A Schur complement for the Bose–Hubbard model on a tetrahedron

The bonds ⟨ij⟩ are 1–2, 1–3, 1–4, 2–3, 2–4, 3–4. N bosons have H = −Σ t(bᵢ†bⱼ + bⱼ†bᵢ) + Σ U nᵢ(nᵢ − 1)/2. Enclose the lowest eigenvalue E₀ for
  (a) N = 4; t = 3; U = 20
  (b) N = 4; t = 3; U = 4
  (c) N = 4; t = 1; U = 1

Bounds, including intermediate ones, are rounded outwards (lower ones down, upper ones up). Percentages come from the rounded numbers as printed.

(a) Use the symmetric wavefunction ψ of the N positions, labelled by the sites' occupations. A hop from a site with n bosons then carries a factor n. No off-diagonal element is positive, so by Perron–Frobenius some ground state is nonnegative and has every symmetry. Up to the site permutations (1 2 3 4) and (1 2), the amplitudes (with their weights) are ψ₁ on 4000 (4), ψ₂ on 3100 (48), ψ₃ on 2200 (36), ψ₄ on 2110 (144), ψ₅ on 1111 (24). The weight w counts the configurations that share an amplitude, times N!/Π nᵢ!. H is symmetric for the squared norm Σ wψ², and ⟨H⟩ = Σ wψ(Hψ)/Σ wψ². On the amplitudes, H acts as
  (Hψ)₁ = 120ψ₁ − 36ψ₂
  (Hψ)₂ = −3ψ₁ + 54ψ₂ − 9ψ₃ − 18ψ₄
  (Hψ)₃ = −12ψ₂ + 40ψ₃ − 24ψ₄
  (Hψ)₄ = −6ψ₂ − 6ψ₃ + 2ψ₄ − 6ψ₅
  (Hψ)₅ = −36ψ₄

Single out ψ₅, which has the lowest diagonal entry. Call its index a, and write Hₐₖ for the coefficient of ψₖ in (Hψ)ₐ. The block Q of the other amplitudes has no positive off-diagonal element. So for any positive vector u, it exceeds the diagonal matrix of the ratios dₖ = (Qu)ₖ/uₖ by a sum of squares. Eliminating those amplitudes then proves H ≥ E, if E is below every dₖ and Σₖ HₐₖHₖₐ/(dₖ − E) ≤ Hₐₐ − E. With u = (1, …, 1) the ratios are 84, 24, 4, −10, and E = −20.53 passes:
  216/(−10 + 20.53) ≤ 20.5129 ≤ 20.53.

With u = (1, 2, 3, 5) the ratios are 48, −6, −8, −4, and E = −16.93 passes:
  216/(−4 + 16.93) ≤ 16.7054 ≤ 16.93.

For an upper bound, ψ = (1, 2, 3, 6, 13) has Hψ = (48, −30, −48, −96, −216) and ⟨H⟩ = (192 − 2880 − 5184 − 82944 − 67392)/(4 + 192 + 324 + 5184 + 4056) = −4944/305 ≤ −16.2098. Second-order perturbation theory, Hₐₐ − Σₖ HₐₖHₖₐ/(Hₖₖ − Hₐₐ), gives −108, provably too low.

Hence −16.93 ≤ E₀ ≤ −16.2098, a gap of 4.4% of the trial energy's depth below the best unsymmetrized configuration (at 0). Numerically (uncertified) E₀ ≈ −16.2273, so the lower bound has 98% of the slack.

(b) Now
  (Hψ)₁ = 24ψ₁ − 36ψ₂
  (Hψ)₂ = −3ψ₁ + 6ψ₂ − 9ψ₃ − 18ψ₄
  (Hψ)₃ = −12ψ₂ + 8ψ₃ − 24ψ₄
  (Hψ)₄ = −6ψ₂ − 6ψ₃ − 14ψ₄ − 6ψ₅
  (Hψ)₅ = −36ψ₄

Single out ψ₄. With u = (1, …, 1) the ratios are −12, −6, −4, 0, and E = −30.77 passes:
  108/(−6 + 30.77) + 144/(−4 + 30.77) + 216/(0 + 30.77) ≤ 16.7591 ≤ −14 + 30.77 = 16.77.

With u = (4, 6, 7, 10) the ratios are −30, −13/2, −16/7, 0, and E = −30.62 passes:
  108/(−13/2 + 30.62) + 144/(−16/7 + 30.62) + 216/(0 + 30.62) ≤ 16.6141 ≤ −14 + 30.62 = 16.62.

For an upper bound, ψ = (3, 5, 6, 7, 8) has Hψ = (−108, −159, −180, −212, −252) and ⟨H⟩ = (−1296 − 38160 − 38880 − 213696 − 48384)/(36 + 1200 + 1296 + 7056 + 1536) = −3152/103 ≤ −30.6019. Second-order perturbation theory gives −14 − 27/5 − 72/11 − 108/7 ≈ −41.374, provably too low.

Hence −30.62 ≤ E₀ ≤ −30.6019, a gap of 0.059% of the trial energy's depth below the best unsymmetrized configuration (at 0). Numerically E₀ ≈ −30.6132, so the upper bound has 62% of the slack.

(c) Now
  (Hψ)₁ = 6ψ₁ − 12ψ₂
  (Hψ)₂ = −ψ₁ + ψ₂ − 3ψ₃ − 6ψ₄
  (Hψ)₃ = −4ψ₂ + 2ψ₃ − 8ψ₄
  (Hψ)₄ = −2ψ₂ − 2ψ₃ − 5ψ₄ − 2ψ₅
  (Hψ)₅ = −12ψ₄

Single out ψ₄. With u = (1, …, 1) the ratios are −6, −3, −2, 0, and E = −10.67 passes:
  12/(−3 + 10.67) + 16/(−2 + 10.67) + 24/(0 + 10.67) ≤ 5.6593 ≤ −5 + 10.67 = 5.67.

With u = (6, 8, 9, 12) the ratios are −10, −25/8, −14/9, 0, and E = −10.63 passes:
  12/(−25/8 + 10.63) + 16/(−14/9 + 10.63) + 24/(0 + 10.63) ≤ 5.6199 ≤ −5 + 10.63 = 5.63.

For an upper bound, ψ = (5, 6, 7, 8, 9) has Hψ = (−42, −68, −74, −84, −96) and ⟨H⟩ = (−840 − 19584 − 18648 − 96768 − 20736)/(100 + 1728 + 1764 + 9216 + 1944) = −4893/461 ≤ −10.6138. Second-order perturbation theory gives −5 − 2 − 16/7 − 24/5 ≈ −14.086, provably too low.

Hence −10.63 ≤ E₀ ≤ −10.6138, a gap of 0.15% of the trial energy's depth below the best unsymmetrized configuration (at 0). Numerically E₀ ≈ −10.6200, so the lower bound has 62% of the slack.